A stack of two layers of electrons and holes

Fermions with the Coulomb interaction fill parallel planes, each with density 1/(πr_s²) and a neutralizing background in that plane, with no tunnelling. In Hartree units, we bound the ground-state energy per particle, ε, for d = 20, 40 and 100.

Layer | Height z | Charge | r_s | Flavours | Mass
1 | 0 | −1 | 80 | 1 | 1
2 | d | 1 | 60 | 2 | 1

Bounds on ε are rounded outwards (lower ones down, upper ones up). Gaps and the trial's gain come from the printed numbers.

A layer with ν flavours has kinetic energy at least t = 1/(ν m r_s²), and its Fermi sea has the exchange energy −8/(3π√ν r_s). From above, each layer is independently a sea, a polarized sea or a crystal (a polarized determinant of Gaussians on a triangular lattice). Let x be its share of the particles.

Layer | Share x | t | Exchange | Best state | Kinetic | Potential
1 | 9/25 | 0.000156 | −0.0106 | crystal | 0.000704 | −0.01325
2 | 16/25 | 0.000139 | −0.0100 | crystal | 0.00106 | −0.01751
So Σxt = 0.00015 and ε ≤ −0.0150.

From below (Onsager, Lieb–Narnhofer), smear each charge of layer i, and its background, over a ball of radius Rᵢ, and let zᵢⱼ be the layers' distances. By Newton's theorem that can only lower repulsion, and leaves attraction alone if Rᵢ + Rⱼ ≤ zᵢⱼ. The smeared energy is positive, once the self-energies 3x/(5R) are added. A sheet's potential is −2πn|z|, so unsmearing the backgrounds costs xᵢ⟨|zᵢⱼ + h − h′| − zᵢⱼ⟩/r_s,j² for each ordered pair of layers, h and h′ being heights in their balls. Within a layer that's 18xR/(35r_s²). For hollow shells 3/5 and 18/35 become 1/2 and 2/3.

d = 20 | 1 | 2
R | 8.6 | 11.4
R/r_s | 0.11 | 0.19
self-energy | 0.02512 | 0.03368
own background | 0.00025 | 0.00104
Opposite charges about touch for 1–2 (8.6 + 11.4 ≤ 20). No two layers' balls overlap. So ε ≥ 0.00015 − 0.05880 − 0.00129, which certifies −0.0600.

d = 40 | 1 | 2
R | 17.6 | 22.4
R/r_s | 0.22 | 0.37
self-energy | 0.01227 | 0.01714
own background | 0.00051 | 0.00205
Opposite charges about touch for 1–2 (17.6 + 22.4 ≤ 40). No two layers' balls overlap. So ε ≥ 0.00015 − 0.02941 − 0.00256, which certifies −0.0319.

d = 100 | 1 | 2
R | 50 | 50
R/r_s | 0.63 | 0.83
self-energy | 0.00432 | 0.00768
own background | 0.00145 | 0.00457
Opposite charges about touch for 1–2 (50 + 50 ≤ 100). No two layers' balls overlap. So ε ≥ 0.00015 − 0.01200 − 0.00602, which certifies −0.0179.

ε ≥ | d = 20 | d = 40 | d = 100
equal shells | −0.0515 (R = 10) | −0.0280 (R = 20) | −0.0177 (R = 50)
unequal shells | −0.0506 | −0.0277 | −0.0177
unequal balls | −0.0600 | −0.0319 | −0.0179
best gap/0.0152, the trial's gain over Σxt | 234% | 84% | 18%